Lehmann's bounds on three ¹A₁ levels of LiH₆⁷⁺ (regular heptagon, R = 1.5 bohr)

Two electrons move in the continuum around fixed nuclei: Li, H(1), H(2), H(3), H(4), H(5) and H(6) go round a regular heptagon of side R, where R = 1.5. In atomic units Ĥ = h₁ + h₂ + 1/r₁₂, with h = −∇²/2 − 3/r_Li − 1/r_H(1) − 1/r_H(2) − 1/r_H(3) − 1/r_H(4) − 1/r_H(5) − 1/r_H(6). Energies omit the nuclear repulsion, 5·1/1.5 + 2·3/1.5 + 5·1/2.703 + 2·3/2.703 + 5·1/3.37 + 2·3/3.37 ≈ 14.667. The point group is C2v, with Li at (0, 0, 1.34), H(1) at (0, 1.35, 0.69), H(2) at (0, 1.69, −0.77) and H(3) at (0, 0.75, −1.94) and the others placed by symmetry. In the sector ¹A₁ (totally symmetric), the levels are E₀ ≤ E₁ ≤ …, with each multiplet counted once. Enclose the lowest few together.

Energy bounds are rounded outwards (lower ones and ρ down, upper ones up), and certified gaps are rounded up. Heights above E₀ and their percentages come from the printed bounds.

The states of h below −1.95 are counted by the eigenvalues above 1 of its Birman–Schwinger kernel. Expanding that in 1995 Sturmians, with a bound on the rest, shows that eigenvalue number 25 is at most 0.991, so there are only 24: 10×a₁ + 7×b₂ + 5×b₁ + 2×a₂. Gaussian orbitals |i⟩ approximate those, and 3×a₁ + b₁ + 2×b₂ more allow for correlation. Bounds on their residuals prove h ≥ Σ eᵢ|i⟩⟨i| − 1.95(1 − P), where P projects on all 30. These are the main ones used below, with their radius about the centre of charge, their mean inverse distance from each kind of centre (which shows where they sit) and their e:

orbital | √⟨r²⟩ | ⟨1/r_Li⟩ | ⟨1/r_H(1)⟩ | ⟨1/r_H(2)⟩ | ⟨1/r_H(3)⟩ | e
1a₁ | 1.43 | 2.98 | 0.68 | 0.38 | 0.30 | −7.194
2a₁ | 1.51 | 0.70 | 0.68 | 0.60 | 0.52 | −4.446
3a₁ | 1.95 | 0.55 | 0.56 | 0.51 | 0.82 | −3.799
4a₁ | 2.1 | 0.73 | 0.62 | 0.47 | 0.34 | −3.337
5a₁ | 2.3 | 0.62 | 0.48 | 0.63 | 0.48 | −3.038
6a₁ | 2.3 | 0.57 | 0.56 | 0.43 | 0.51 | −2.828
7a₁ | 2.5 | 0.47 | 0.43 | 0.40 | 0.39 | −2.534

Without repulsion a configuration has its bare energy, the sum of its e. A state with an electron outside P is only known to lie above −7.194 − 1.95 = −9.144, a ceiling on every bound from these orbitals. Bazley's projection restores part of the repulsion: by Cauchy–Schwarz, 1/r₁₂ is at least the operator that is (Q r₁₂ Q)⁻¹ on a set Q of configurations and 0 elsewhere, so that replacement lowers every level.

Alone in Q, a configuration is lifted by 1/⟨r₁₂⟩, which is less than its true ⟨1/r₁₂⟩, while the others stay at their bare energies. The lowest few are:

sector | configuration | bare | ⟨r₁₂⟩ | bare + 1/⟨r₁₂⟩ | ⟨1/r₁₂⟩
¹A₁ | (1a₁)² | −7.194 − 7.194 = −14.388 | 0.7372 | −13.03 | 1.86
¹A₁ | 1a₁ 2a₁ | −7.194 − 4.446 = −11.640 | 1.985 | −11.14 | 0.687
¹A₁ | 1a₁ 3a₁ | −7.194 − 3.799 = −10.993 | 2.641 | −10.61 | 0.538
¹A₁ | 1a₁ 4a₁ | −7.194 − 3.337 = −10.531 | 1.793 | −9.97 | 0.759
¹A₁ | 1a₁ 5a₁ | −7.194 − 3.038 = −10.232 | 2.479 | −9.83 | 0.572
¹A₁ | 1a₁ 6a₁ | −7.194 − 2.828 = −10.022 | 2.349 | −9.60 | 0.580
¹A₁ | 1a₁ 7a₁ | −7.194 − 2.534 = −9.728 | 2.650 | −9.35 | 0.472

That projection supplies a ρ ≤ Eₙ. Take the lowest n Ritz functions ψ of K correlated Gaussians, with upper bounds λ and residuals r = (Ĥ − λ)ψ. If their matrix of (Ĥ − x)(Ĥ − ρ) has k negative eigenvalues, then at least k levels lie between x and ρ, so Eₙ₋ₖ > x. That is Lehmann's bound. Even with half its kinetic energy, h is certified to stay above −15.1. So with T the electrons' kinetic energy and any s > 0, Ĥ + c ≥ (T + s)/2 for c = 30.2 + s/2. Dividing the product by Ĥ + c gives a weighted bound, in which (ρ + c)μ takes the place of ‖r‖² when x is near λ, for a certified μ ≥ 2⟨r|(T + s)⁻¹|r⟩. For comparison, "one by one" estimates the gap from applying that to single functions from the top down, each taking as its ρ the better of the result for the level above and Bazley's bound on it.

¹A₁ has 13·14/2 (a₁⊗a₁) + 9·10/2 (b₂⊗b₂) + 6·7/2 (b₁⊗b₁) + 2·3/2 (a₂⊗a₂) = 160 configurations. With Q made from the lowest orbitals:

orbitals | size of Q | E₀ ≥ | E₁ ≥ | E₂ ≥ | E₃ ≥
1 | 1 | −13.032 | −11.640 | −10.993 | −10.531
2 | 3 | −13.013 | −11.119 | −10.993 | −10.531
3 | 4 | −13.011 | −11.117 | −10.993 | −10.531
4 | 7 | −12.997 | −11.106 | −10.536 | −10.531
6 | 10 | −12.993 | −11.106 | −10.534 | −10.531
9 | 21 | −12.967 | −11.094 | −10.523 | −10.022
13 | 38 | −12.963 | −11.093 | −10.512 | −9.955
24 | 101 | −12.949 | −11.088 | −10.500 | −9.932
27 | 130 | −12.879 | −11.082 | −10.490 | −9.930
30 | 160 | −12.863 | −11.080 | −10.487 | −9.913

Take n = 3, ρ = −9.913, s = 10 and c = 35.2. In brackets is each Ritz value's gap to its weighted lower bound, with both rounded outwards:

K | λ₀ | λ₁ | λ₂ | seconds
12 | −12.630 (3.519) | −10.965 (2.515) | −10.324 (2.309) | 0.5
24 | −12.666 (0.185) | −11.024 (1.367) | −10.401 (1.272) | 1.4
48 | −12.674 (0.056) | −11.040 (0.168) | −10.423 (0.452) | 3.2
96 | −12.6765 (0.0065) | −11.044 (0.027) | −10.427 (0.074) | 12
192 | −12.67675 (0.00092) | −11.0447 (0.0044) | −10.428 (0.013) | 45
384 | −12.67678 (0.00017) | −11.04485 (0.00063) | −10.4287 (0.0020) | 190

At K = 384, the certified gaps compare with the estimates from the matrix's diagonal alone:

level | ‖r‖²/(ρ − λ) | unweighted gap | μ(ρ + c)/(ρ − λ) | weighted gap | one by one
E₀ | 0.839/2.76378 ≈ 0.30 | 0.32 | 1.77×10⁻⁵·25.287/2.76378 ≈ 0.00016 | 0.00017 | 0.00026
E₁ | 0.544/1.13185 ≈ 0.48 | 0.53 | 2.74×10⁻⁵·25.287/1.13185 ≈ 0.00061 | 0.00063 | 0.0011
E₂ | 0.586/0.5157 ≈ 1.1 | 1.1 | 3.83×10⁻⁵·25.287/0.5157 ≈ 0.0019 | 0.0020 | 0.0019

level | leading configurations (uncertified) | best enclosure | height above E₀
E₀ | (1a₁)² 96% | [−12.67695, −12.67678] | —
E₁ | 1a₁ 2a₁ 84%, 1a₁ 3a₁ 13% | [−11.04548, −11.04485] | [1.63130, 1.63210] (±0.025%)
E₂ | 1a₁ 3a₁ 79%, 1a₁ 2a₁ 10% | [−10.4307, −10.4287] | [2.24608, 2.24825] (±0.048%)